Local-energy lower bounds in the ¹Pᵉ sector of charges −1, −1, +5/4 with masses 1, 1, 3

Particles 1, 2 and 3 have charges −1, −1, +5/4 and masses 1, 1, 3, and move in continuous space. The first two are identical, with spin ½. With ħ = 1,
H = p₁²/2 + p₂²/2 + p₃²/6 − 1.25/r₁ − 1.25/r₂ + 1/r₁₂,
where r₁ and r₂ are measured from particle 3 and p₃ = −p₁ − p₂.
The ¹Pᵉ sector has L = 1, even parity and symmetry in the positions of 1 and 2. It has no s orbitals, so its continuum starts at E∞ = −0.14648437…, the 2p energy of the pair (1, 3), whose reduced mass is 0.75. Bound the bottom E₁ of its spectrum from below without knowing any higher level, with gaps relative to the binding energy B = E∞ − E₁.

Bounds and the final range are rounded outwards (lower ends down, upper ends up). Gaps come from the printed numbers.

Barta's inequality. Every function of the sector with L_z = 1 is A times a function of r₁, r₂, r₁₂, with wⱼ = xⱼ + iyⱼ and A = w₁z₂ − z₁w₂. Exchange symmetry forces a node on r₁ = r₂. Take φ = N exp(−S) with N = A(r₂² − r₁²), which needn't be normalizable. Writing ψ = φf gives ⟨H⟩ = ∫ |φ|² Σᵢ|∇ᵢf|²/(2mᵢ) + ⟨Hφ/φ⟩, so E₁ is at least the infimum of the local energy Hφ/φ = V + Σᵢ(ΔᵢS − |∇ᵢS|² + 2∇ᵢS·∇ᵢN/N)/(2mᵢ), as the kinetic energy annihilates N. The poles of the potential V cancel if S's slope in each distance is exactly that pair's reduced mass times its attraction, divided by 1 plus the order of N's zero where that pair meets, here 0.75 × 1.25/2 and −0.5 × 1/3. That gives S₀ = 0.46875r₁ + 0.46875r₂ − (1/6)r₁₂ and, with θᵢ the angle at particle i,
Hφ/φ = −739/2304 + 0.078125 cos θ₁ + 0.078125 cos θ₂ − (75/1024) cos θ₃ + (1.25 + 0.3125 cos θ₃)/(r₁ + r₂),
whose last term is positive and vanishes far out. The rest is least on a straight line, since a stationary triangle would need all three cosines' coefficients to share a strict sign. With particle 1, 2 or 3 in the middle it is −3631/9216, −3631/9216 or −841/9216, so E₁ ≥ −3631/9216. Dropping the repulsion and p₃² gives −0.2822, which is better. From above, 142 Hylleraas terms give E₁ ≤ −0.1519842, which sets the scale B ≈ 0.005500.

Cubic corrections. Take S = S₀ + P/(ℓ² + r₁² + r₂²) with ℓ = 10, where the cubic P leaves those slopes unchanged wherever two particles meet. Hφ/φ is concave in P, so the best P solves a convex problem. Its terms were dropped one at a time, always the one least missed on a sample of triangles. The table admits them in the reverse order, and gives the best bound so far:
term added | E₁ ≥ | gap/B
(r₁ + r₂)(r₁r₂ − r₁₂²) | −0.296 | 26
(r₁³ + r₂³) | −0.2121 | 11
r₁₂³ | −0.2095 | 10
[r₁r₂(r₁ + r₂ − r₁₂) + r₁₂(r₁² + r₂²)/2] | −0.1927 | 7.4
(r₁² + r₂²) | −0.1918 | 7.2
r₁₂² | −0.1887 | 6.7
With all the terms, ℓ = 6 gives −0.1926, ℓ = 30 gives −0.1961 and ℓ = 80 gives −0.2271.

Certificates. Clearing denominators turns Hφ/φ − E into a polynomial of degree 12, and its Bernstein coefficients are checked to be nonnegative on boxes of size and shape that cover all triangles, however large. With P's coefficients rounded, which can cost a little,
P = −0.14(r₁ + r₂)(r₁r₂ − r₁₂²) proves E₁ ≥ −0.296;
P = −0.18(r₁³ + r₂³) − 0.088(r₁ + r₂)(r₁r₂ − r₁₂²) proves E₁ ≥ −0.2147;
P = −0.286(r₁³ + r₂³) − 0.0814r₁₂³ − 0.174(r₁ + r₂)(r₁r₂ − r₁₂²) + 0.131[r₁r₂(r₁ + r₂ − r₁₂) + r₁₂(r₁² + r₂²)/2] proves E₁ ≥ −0.193. On a few triangles, the local energy of S₀ compares as follows with that for the last P, whose three parts use the unrounded slopes:
r₁, r₂, r₁₂ | Hφ/φ for S₀ | S's three slopes | V | terms linear in S | quadratic term | Hφ/φ
3, 6, 3 | −0.220 | 0.415, 0.297, −0.113 | −0.291667 | 0.342241 | −0.240659 | −0.190085
3, 15, 18 | −0.039 | 0.505, 0.212, −0.0377 | −0.444 | 0.474 | −0.139 | −0.109
6, 9, 12 | −0.102 | 0.399, 0.281, −0.0373 | −0.264 | 0.212 | −0.131 | −0.183
6, 30, 30 | −0.208 | 0.486, 0.144, 0.0204 | −0.217 | 0.236 | −0.178 | −0.159
12, 15, 3 | −0.336 | 0.330, 0.239, −0.110 | 0.146 | −0.096 | −0.159 | −0.109
18, 24, 30 | −0.182 | 0.332, 0.197, 0.0544 | −0.088 | 0.054 | −0.122 | −0.156

What holds the cubic bound down at ℓ = 10. The dual optimum (uncertified) is a distribution over the triangles where Hφ/φ is least, here with r₁ ≤ r₂. Each row merges nearby triangles and shows the heaviest:
weight | r₁, r₂, r₁₂
35% | infinitely large, as ≈ 0 : 1.00 : 1.00 (flat)
33% | 10.8, 10.8, 18.7
20% | infinitely large, as 0.21 : 0.79 : 1.00 (flat)
12% | 2.6, 10.0, 7.4 (flat)
< 1% | all others

Higher degrees. Take S = S₀ + P/(ℓ² + r₁² + r₂²)ⁿ, with P of degree 2n + 1 and ℓ from a coarse scan:
n | coefficients | ℓ | E₁ ≥ | gap/B | seconds
1 | 6 | 10 | −0.1887 | 6.7 | 0.5
2 | 23 | 30 | −0.15468 | 0.49 | 2
3 | 55 | 20 | −0.152283 | 0.054 | 10
4 | 106 | 20 | −0.152032 | 0.0087 | 90
So −0.152032 ≤ E₁ ≤ −0.1519842. The binding energy lies between 0.0054998 and 0.0055477.